The π population of C2 in pyridine-2-thione from energy bounds alone

Pyridine-2-thione, C₅H₅NS, is the planar ring NH–C(S)–CH–CH–CH–CH, numbered 1 to 6 in that order, with S7 on C2. The ring atoms lie on a circle in the yz plane, with z pointing from its centre to N1 and numbers increasing from +z towards +y, and outside bonds are radial. It has N1–C2 = 1.38, C2–C3 = 1.44, C3–C4 = 1.37, C4–C5 = 1.43, C5–C6 = 1.37, C6–N1 = 1.36, C2–S7 = 1.68, N–H = 1.01 and C–H = 1.09 Å. Ĥ is the Coulomb Hamiltonian of 8 π electrons (50 more are frozen) in 7 orbitals: π₁² π₂² π₃² π₄² of Hartree–Fock (RHF) in cc-pVDZ, and the 3 virtual π combinations closest to the STO-3G space. Its rounded integrals define a finite-basis problem, not the continuum one. Energies are in mEh, with totals counted from E(RHF) = −644.241 Eh. The Fock levels are π₁ −603 (49% on N1), π₂ −434 (36% on C4), π₃ −408 (24% on C2), π₄ −279 (57% on S7), π₅ 156 (32% on C4), π₆ 214 and π₇ 401 (24% on C4). Percentages are uncertified weights of orbitals on atoms and, below, of vectors in excitations i → a of the RHF determinant (only the largest are listed).

ψ is the lowest of 490 ¹A′ states (in Cs), and A is the π population of C2, the number of electrons in its atomic orbital. Operators are projected on these states. Atomic orbitals are the valence STO-3G functions, projected on the active orbitals and Löwdin-orthogonalized. Enclose ⟨A⟩ in ψ from the concavity of the lowest energy of Ĥ + λA, using a sharp floor under the second level and these trial states, found anew at each λ in fixed orbitals: configuration interaction truncated by excitation rank. Bounds are rounded outwards. Widths are taken from the printed bounds; other table entries, intermediate steps and diagnostics use unrounded values.

As exceptions, the worked example's bounds on ⟨A⟩, its δ, each λ* and ratios quoted in the text come from the printed numbers. The Ritz bound U is rounded up, and Temple's L down.

Shell by shell, RHF gives 2×0.1605 (π₁) + 2×0.0027 (π₂) + 2×0.2421 (π₃) + 2×0.0024 (π₄) ≈ 0.815. A's spectrum lies between A₋ = 0 and A₊ = 2. With ψ as a trial state, the lowest ¹A′ level of Ĥ + λ(A − 0.82) obeys E₀(λ) ≤ E₀(0) + λ(⟨A⟩ − 0.82). So ⟨A⟩ is enclosed by a Ritz bound U ≥ E₀(0) and Temple's L = E − σ²/(β − E) ≤ E₀(±λ), where E and σ are a trial state's mean energy and spread. β is the second level (at λ = 0, 75% π₄ → π₅) rounded down, and is proved by an untimed Cholesky factorization after lifting the lowest state. λ is in mEh.

CISDT (255 functions) has U = −59.3. At λ = 200, L = −85.52 − 49.923²/(165 + 85.52) ≈ −95.5, so ⟨A⟩ ≥ 0.82 + (−95.5 + 59.3)/200 ≈ 0.63. At λ = −200, L = −101.79 − 65.241²/(82 + 101.79) ≈ −125.0, so ⟨A⟩ ≤ 0.82 + (−59.3 + 125.0)/200 ≈ 1.15.
λ | E | σ | β | L | ⟨A⟩
−500 | −285.1 | 84.8 | −127 | −330.6 | ≤ 1.37
−200 | −101.8 | 65.2 | 82 | −125.0 | ≤ 1.15
−100 | −71.9 | 64.5 | 124 | −93.1 | ≤ 1.16
−50 | −63.4 | 63.5 | 140 | −83.3 | ≤ 1.30
0 | −59.4 | 61.8 | 153 | −77.4 | –
50 | −59.7 | 59.3 | 162 | −75.6 | ≥ 0.49
100 | −64.3 | 56.2 | 167 | −78.0 | ≥ 0.63
200 | −85.5 | 49.9 | 165 | −95.5 | ≥ 0.63
500 | −221.7 | 57.2 | 62 | −233.3 | ≥ 0.47

Summed over excited states, the uncertified curvature −E₀″(0) is χ = 2×0.197²/304 (51% π₃ → π₅) + 2×0.223²/367 (35% π₂ → π₅) + 2×0.294²/436 (28% π₃ → π₆) + 2×0.326²/561 (32% π₁ → π₆) + … ≈ 0.00173. If the uncertainty δ = U − L(0) = 18.1 and χ stayed constant, ±λ would give a width of 2δ/λ + χλ, which is least, 0.50, at λ* = √(36.2/0.00173) ≈ 140. Of the actual 0.52, rounding aside, about 67% comes from curvature, 28% from the errors of L and the rest from the error of U.

For each trial space, trying round λ in a range set by λ*, the excitation gap and A's spread, and with the width in units of 0.0452, the distance from RHF's 0.8154 to the uncertified true 0.8606:
trial | dimension | ms each | δ | λ* | best λ tried | lower | upper | width
RHF | 1 | <0.1 | 330 | 620 | ±200 | A₋ | A₊ | 44
CISD | 91 | 0.3 | 23 | 160 | ±100 | 0.55 | 1.28 | 16
CISDT | 255 | 2 | 18 | 140 | ±200 | 0.63 | 1.15 | 12
CISDTQ | 420 | 5 | 0.41 | 22 | ±20 | 0.824 | 0.901 | 1.7
CISDTQ5 | 480 | 7 | 0.25 | 17 | ±20 | 0.831 | 0.892 | 1.3

From CISDT to CISDTQ5, δ shrinks 72-fold and the width 8.5-fold. The RHF value, 0.8154, is first excluded by CISDTQ, and CISDTQ5 proves that correlation in this space raises ⟨A⟩ by 0.015 to 0.077. Of the uncertified shift, 0.0452, changes of occupation (chiefly π₂ −0.050, π₃ −0.049, π₄ −0.044, π₅ +0.067 and π₆ +0.063) supply 0.0184. The other 0.0268 is off-diagonal, A_pq times the density matrix, with its largest terms from π₃–π₆ (2×0.247×0.0267 ≈ 0.013), π₁–π₅ (2×0.177×0.0260 ≈ 0.0092) and π₅–π₆ (2×0.221×(−0.0124) ≈ −0.0055).